Three-index conditions on a few orbitals: TlCl at 3 Å, (8e, 7o)

The bond is stretched from 2.52 to 3 Å. H is the Coulomb Hamiltonian of 8 electrons in the 7 natural orbitals of a ¹A₁ CASSCF/def2-SVP (core potential on Tl) solution, with 15 inner orbitals (8 a₁, 1 a₂, 3 b₁, 3 b₂) kept full. This finite model is defined by its integrals in double precision, and its lower bounds say nothing about the continuum.

Orbitals (C2v labels; main atomic weights; outer means beyond the valence shells):
1 (a₁): σ on Cl; Cl 3s 85%
2 (b₁), 3 (b₂): Cl 3pπ
4 (a₁): σ on Cl; Cl 3p 80%, Cl 3s 12%
5 (a₁): outer Cl dσ
6 (b₁), 7 (b₂): outer Cl dπ

The determinant Φ with occupations |2222000⟩ lies at −630.9257 hartree. E is H's lowest singlet eigenvalue, in millihartree (mEh) from there, and −E will be called the correlation energy. On which orbitals must T1 and T2′ be imposed to mend the DQG lower bound?

Energy bounds are rounded outwards (lower ones down, upper ones up). The gaps and percentages that follow come from the printed numbers.

⟨H⟩ is linear in the one- and two-electron density matrices (the moments), so its minimum under conditions that every state obeys is a lower bound, here certified in interval arithmetic. The minimizing moments are called the optimum. With annihilators a, occupations n = a†a and their total N, ⟨B†B⟩ ≥ 0 for any linear combination B of monomials aa (D), a†a† (Q) or a†a (G). For aaa (T1) or a†aa (T2), the three-electron terms cancel in ⟨B†B + BB†⟩ ≥ 0. T2′ is ⟨B†B + CC†⟩ ≥ 0, where C is of type a†aa and B adds single annihilators to it. The moments are spin-invariant, and obey the sum rules ⟨X(N − 8)⟩ = ⟨XS_z⟩ = 0 for X = 1 or a†a.

Full CI (142 ¹A₁ functions) gives a state Ψ with the leading weights |2222000⟩ 0.981, |2121110⟩ 0.0037, |2211101⟩ 0.0037, |2220200⟩ 0.0032, |2112011⟩ 0.0020, |2022020⟩ 0.0013 and occupations 1.999, 1.991, 1.991, 1.981, 0.015, 0.011, 0.011. Ψ proves E ≤ −44.7714 and is numerically exact, so a lower bound's gap to that is its own slack. DQG gives E ≥ −49.02 in 0.06 s, a gap of 4.2486 mEh, or 9.5% of the correlation energy.

Restricted to k orbitals, T1 and T2′ are matrices with one row for each operator, or k(2k² − k + 1) spin-adapted rows. The DQG optimum, with (uncertified) occupations 1.998, 1.988, 1.988, 1.983, 0.018, 0.012, 0.012, violates them by over 10⁻⁵ on 11 of the 21 pairs, 32 of the 35 triples and 35 of the 35 quadruples of orbitals. An eigenvalue is the least value of a condition's mean square over B with coefficients of norm 1. Each line below adds the conditions on one of the most violated sets to DQG, or on all sets of a size at once, as separate matrices.
orbitals | rows | lowest eigenvalue | E ≥ | DQG gap closed
{4,5} | 14 | −0.00090 | −48.70 | 7.5%
{2,6} | 14 | −0.00037 | −49.00 | 0.5%
{2,6,7} | 48 | −0.0016 | −48.58 | 10%
{3,6,7} | 48 | −0.0016 | −48.58 | 10%
{2,4,6} | 48 | −0.0016 | −48.48 | 13%
{2,3,6,7} | 116 | −0.0031 | −47.66 | 32%
{2,4,5,6} | 116 | −0.0029 | −47.95 | 25%
{3,4,5,7} | 116 | −0.0029 | −47.95 | 25%
{4,5,6,7} | 116 | −0.0018 | −48.06 | 23%
all pairs | 294 | – | −48.52 | 12%
all triples | 1680 | – | −47.02 | 47%
all quadruples | 4060 | – | −46.328 | 63%

Now grow the best of those quadruples, 2, 3 [Cl 3pπ] and 6, 7 [outer Cl dπ], by adding each time the orbital that exposes the lowest eigenvalue. The DQG optimum violates T1 on the set. Take B₁ = a₆↑a₃↓a₃↑ and B₂ = a₇↓a₃↑a₂↑ (braces are anticommutators).
rounded mean of | Ψ | DQG
{B₁†, B₁} = n₃↑n₃↓n₆↑ + (1−n₃↑)(1−n₃↓)(1−n₆↑) = 1 − n₃↑ − n₃↓ − n₆↑ + n₃↑n₃↓ + n₃↑n₆↑ + n₃↓n₆↑ | 0.0061 | 0.0056
{B₂†, B₂} = n₂↑n₃↑n₇↓ + (1−n₂↑)(1−n₃↑)(1−n₇↓) | 0.0039 | 0.0013
{B₁†, B₂} = −[n₃↑ + (1−n₃↑)]a†₃↓a†₆↑a₇↓a₂↑ = −a†₃↓a†₆↑a₇↓a₂↑ | −0.0031 | −0.0038
In the last column the cross term's size exceeds the Cauchy–Schwarz limit √(0.0056×0.0013) = 0.0027. For B = B₁ + 2B₂, ⟨B†B + BB†⟩ = 0.0056 + 4×0.0013 − 4×0.0038 = −0.0044, against 0.0093 in Ψ.
The DQG optimum violates T2′ on the set. Take B₁ = a†₇↓a₆↓a₃↑ and B₂ = a†₇↓a₇↑a₂↓.
rounded mean of | Ψ | DQG
{B₁†, B₁} = n₃↑n₆↓(1−n₇↓) + (1−n₃↑)(1−n₆↓)n₇↓ = n₇↓ + n₃↑n₆↓ − n₃↑n₇↓ − n₆↓n₇↓ | 0.0060 | 0.0051
{B₂†, B₂} = n₂↓n₇↑(1−n₇↓) + (1−n₂↓)(1−n₇↑)n₇↓ | 0.0027 | 0.0013
{B₁†, B₂} = [(1−n₇↓) + n₇↓]a†₃↑a†₆↓a₇↑a₂↓ = a†₃↑a†₆↓a₇↑a₂↓ | 0.0031 | 0.0038
In the last column the cross term's size exceeds the Cauchy–Schwarz limit √(0.0051×0.0013) = 0.0026. For B = B₁ − 2B₂, ⟨B†B + BB†⟩ = 0.0051 + 4×0.0013 − 4×0.0038 = −0.0049, against 0.0044 in Ψ. With 116 rows on {2,3,6,7} (0.09 s), E ≥ −47.66: 32% of the DQG gap is closed.

Adding orbital 1, 4 or 5 would expose an eigenvalue of −0.00022, −0.0012 or −0.0024, so 5 [outer Cl dσ] is next. The previous optimum violates T1 on the enlarged set. Take B₁ = a₅↓a₅↑a₂↑ and B₂ = a₆↓a₆↑a₂↑.
rounded mean of | Ψ | optimum
{B₁†, B₁} = n₂↑n₅↑n₅↓ + (1−n₂↑)(1−n₅↑)(1−n₅↓) = 1 − n₂↑ − n₅↑ − n₅↓ + n₂↑n₅↑ + n₂↑n₅↓ + n₅↑n₅↓ | 0.0059 | 0.0047
{B₂†, B₂} = n₂↑n₆↑n₆↓ + (1−n₂↑)(1−n₆↑)(1−n₆↓) | 0.0017 | 0.0012
{B₁†, B₂} = [n₂↑ + (1−n₂↑)]a†₅↑a†₅↓a₆↓a₆↑ = a†₅↑a†₅↓a₆↓a₆↑ | 0.0027 | 0.0029
In the last column the cross term's size exceeds the Cauchy–Schwarz limit √(0.0047×0.0012) = 0.0024. For B = B₁ − 2B₂, ⟨B†B + BB†⟩ = 0.0047 + 4×0.0012 − 4×0.0029 = −0.0021, against 0.0019 in Ψ.
The previous optimum violates T2′ on the enlarged set. Take B₁ = a†₆↓a₅↑a₂↑ and B₂ = a†₅↓a₆↑a₂↑.
rounded mean of | Ψ | optimum
{B₁†, B₁} = n₂↑n₅↑(1−n₆↓) + (1−n₂↑)(1−n₅↑)n₆↓ = n₆↓ + n₂↑n₅↑ − n₂↑n₆↓ − n₅↑n₆↓ | 0.0068 | 0.0056
{B₂†, B₂} = n₂↑(1−n₅↓)n₆↑ + (1−n₂↑)n₅↓(1−n₆↑) | 0.0017 | 0.0006
{B₁†, B₂} = −[n₂↑ + (1−n₂↑)]a†₅↑a†₅↓a₆↓a₆↑ = −a†₅↑a†₅↓a₆↓a₆↑ | −0.0027 | −0.0029
In the last column the cross term's size exceeds the Cauchy–Schwarz limit √(0.0056×0.0006) = 0.0018. For B = B₁ + 2B₂, ⟨B†B + BB†⟩ = 0.0056 + 4×0.0006 − 4×0.0029 = −0.0036, against 0.0028 in Ψ. With 230 rows on {2,3,5,6,7} (0.1 s), E ≥ −46.98: 48% of the DQG gap is closed.

Adding orbital 1 or 4 would expose an eigenvalue of −0.00033 or −0.0028, so 4 [σ on Cl] is next. The previous optimum violates T1 on the enlarged set. Take B₁ = a₇↓a₇↑a₅↑, B₂ = a₆↓a₆↑a₅↑ and B₃ = a₅↑a₄↓a₄↑.
rounded mean of | Ψ | optimum
{B₁†, B₁} = n₅↑n₇↑n₇↓ + (1−n₅↑)(1−n₇↑)(1−n₇↓) = 1 − n₅↑ − n₇↑ − n₇↓ + n₅↑n₇↑ + n₅↑n₇↓ + n₇↑n₇↓ | 0.9858 | 0.9867
{B₂†, B₂} = n₅↑n₆↑n₆↓ + (1−n₅↑)(1−n₆↑)(1−n₆↓) | 0.9858 | 0.9867
{B₃†, B₃} = n₄↑n₄↓n₅↑ + (1−n₄↑)(1−n₄↓)(1−n₅↑) | 0.0031 | 0.0017
{B₁†, B₂} = [n₅↑ + (1−n₅↑)]a†₇↑a†₇↓a₆↓a₆↑ = a†₇↑a†₇↓a₆↓a₆↑ | 0.0017 | 0.0018
{B₁†, B₃} = [n₅↑ + (1−n₅↑)]a†₇↑a†₇↓a₄↓a₄↑ = a†₇↑a†₇↓a₄↓a₄↑ | −0.0347 | −0.0367
{B₂†, B₃} = [n₅↑ + (1−n₅↑)]a†₆↑a†₆↓a₄↓a₄↑ = a†₆↑a†₆↓a₄↓a₄↑ | −0.0347 | −0.0367
For B = B₁ + B₂ + 20B₃, the last column gives ⟨B†B + BB†⟩ = 0.9867 + 0.9867 + 400×0.0017 + 2×0.0018 − 40×0.0367 − 40×0.0367 = −0.2790, against 0.4390 in Ψ.
The previous optimum violates T2′ on the enlarged set. Take B₁ = a†₄↓a₆↓a₅↑ and B₂ = a†₆↑a₅↑a₄↑.
rounded mean of | Ψ | optimum
{B₁†, B₁} = (1−n₄↓)n₅↑n₆↓ + n₄↓(1−n₅↑)(1−n₆↓) = n₄↓ − n₄↓n₅↑ − n₄↓n₆↓ + n₅↑n₆↓ | 0.9838 | 0.9853
{B₂†, B₂} = n₄↑n₅↑(1−n₆↑) + (1−n₄↑)(1−n₅↑)n₆↑ | 0.0019 | 0.0009
{B₁†, B₂} = −[n₅↑ + (1−n₅↑)]a†₆↑a†₆↓a₄↓a₄↑ = −a†₆↑a†₆↓a₄↓a₄↑ | 0.0347 | 0.0367
In the last column the cross term's size exceeds the Cauchy–Schwarz limit √(0.9853×0.0009) = 0.0298. For B = B₁ − 20B₂, ⟨B†B + BB†⟩ = 0.9853 + 400×0.0009 − 40×0.0367 = −0.1227, against 0.3558 in Ψ. With 402 rows on {2,3,4,5,6,7} (0.2 s), E ≥ −45.785: 76% of the DQG gap is closed.

Orbital 1 [σ on Cl] comes last. With 644 rows on {1,2,3,4,5,6,7} (0.5 s), E ≥ −44.8091: 99.1% of the DQG gap is closed, and 0.0377 mEh (0.084% of the correlation energy) is left.

Leaving one orbital out loses part of the full gain, from DQG to T1 and T2′ on all orbitals:
orbital | occupation in Ψ | E ≥ | share of the full gain lost
1 [σ on Cl] | 1.999 | −45.785 | 23%
2 [Cl 3pπ] | 1.991 | −46.288 | 35%
3 [Cl 3pπ] | 1.991 | −46.288 | 35%
4 [σ on Cl] | 1.981 | −46.558 | 42%
5 [outer Cl dσ] | 0.015 | −46.189 | 33%
6 [outer Cl dπ] | 0.011 | −46.474 | 40%
7 [outer Cl dπ] | 0.011 | −46.474 | 40%

So 6 of the 7 orbitals, with 62% of the rows, bring 77% of what all 7 gain.